11 repelling beads joined by 12 springs

Classical beads a to k move in three dimensions. Each of the springs ab, bc, bd, cd, cf, de, fg, gh, gj, hi, hj, jk has the energy r²/2, and each of the 55 pairs of beads adds 1/r, r being their distance. Springs can cross. Enclose the lowest energy E₀.

Bounds are rounded outwards (lower ones down, upper ones up), the best c down, and energies in other dimensions up. Gaps come from the printed bounds.

For any w > 0, 1/r ≥ m(w) − wr²/2 with m = (3/2)w^(1/3), and equality at w = 1/r³. Giving each pair a weight w leaves Σ m(w) plus a quadratic form in the positions, with the matrix Ω = L − L(w), where L is the springs' graph Laplacian and L(w) that of the weights. So Ω ⪰ 0 proves E₀ ≥ Σ m(w).

Equal weights. The degrees are 1, 3, 3, 3, 1, 2, 3, 3, 1, 3, 1, and det(λ − L) = λ(λ − 1)(λ² − 5λ + 3)²(λ² − 7λ + 11)(λ³ − 6λ² + 8λ − 1). Its lowest nonzero root, 0.1392, must cover the eigenvalue 11w of L(w), so w = 0.01265 (rounded down) and E₀ ≥ 19.22.

Paths. There are 12, 13, 10, 8, 8, 4 pairs at graph distances D = 1, 2, 3, 4, 5, 6. Try w = c/D³. By Cauchy–Schwarz a pair's r² is at most D times the sum of r² along a shortest path, so it loads each spring there by c/D², shared equally among such paths. The loads, divided by c, are
cf fg: 1 + 3/4 + 6/9 + 8/16 + 8/25 + 4/36 = 3.3478
bc cd gh gj: 1 + 2/4 + 2/9 + 3/16 + 4/25 + 2/36 = 2.1253
ab de hi jk: 1 + 2/4 + 2/9 + 1/16 + 2/25 + 2/36 = 1.9203
bd hj: 1 + 2/4 + 1/9 = 1.6111
Loads up to 1 keep Ω ⪰ 0, so c ≈ 0.2987. The unrounded c gives m ≈ 1.0027, 0.5014, 0.3342, 0.2507, 0.2005, 0.1671 and E₀ ≥ 26.17. Testing Ω directly allows c = 0.3784, for 28.31.

Free weights. E is convex in the Gram matrix of the beads, so its minimum in 10 dimensions is easy to find, and its unrounded distances give the best w, here rounded down.
pairs | D | r | w | m
ab de hi jk | 1 | 1.239 | 0.525 | 1.2101
bc cd gh gj | 1 | 1.278 | 0.479 | 1.1736
bd hj | 1 | 1.145 | 0.665 | 1.3093
cf fg | 1 | 1.594 | 0.247 | 0.9411
ac ce gi gk | 2 | 2.464 | 0.0668 | 0.6086
ad be hk ij | 2 | 2.242 | 0.0887 | 0.6690
bf df fh fj | 2 | 2.795 | 0.0458 | 0.5367
cg | 2 | 3.187 | 0.0308 | 0.4702
ae ik | 3 | 3.047 | 0.0353 | 0.4921
af ef fi fk | 3 | 3.845 | 0.0175 | 0.3894
bg ch cj dg | 3 | 4.367 | 0.012 | 0.3434
ag ci ck eg | 4 | 5.345 | 0.00654 | 0.2805
bh bj dh dj | 4 | 5.531 | 0.00591 | 0.2712
ah aj bi bk di dk eh ej | 5 | 6.474 | 0.00368 | 0.2316
ai ak ei ek | 6 | 7.382 | 0.00248 | 0.2030
Ω has the diagonal 0.248, 1.165, 1.594, 1.165, 0.248, 1.253, 1.594, 1.165, 0.248, 1.165, 0.248, and exact elimination finds only the positive pivots 0.248, 0.255, 0.970, 0.368, 0.001, 0.293, 0.255, 0.756, 0.003, 0.003. So E₀ ≥ 30.550. Weights of 14 digits (0.01 s) give 30.561286, and with the best of 150 descents in 3D,
30.561286 ≤ E₀ ≤ 30.561287.

Relative to the upper bound, the gap is 37% with equal weights, 14% with paths, 7.4% with the best c and under 0.0001% with free weights. The relaxed optimum spans 3 dimensions (numerically), with Σx² = 84.9, 5.30, 5.30 along its principal axes. The best energies found in 1D (48.0213) and in 2D (30.5637) obey the same bound.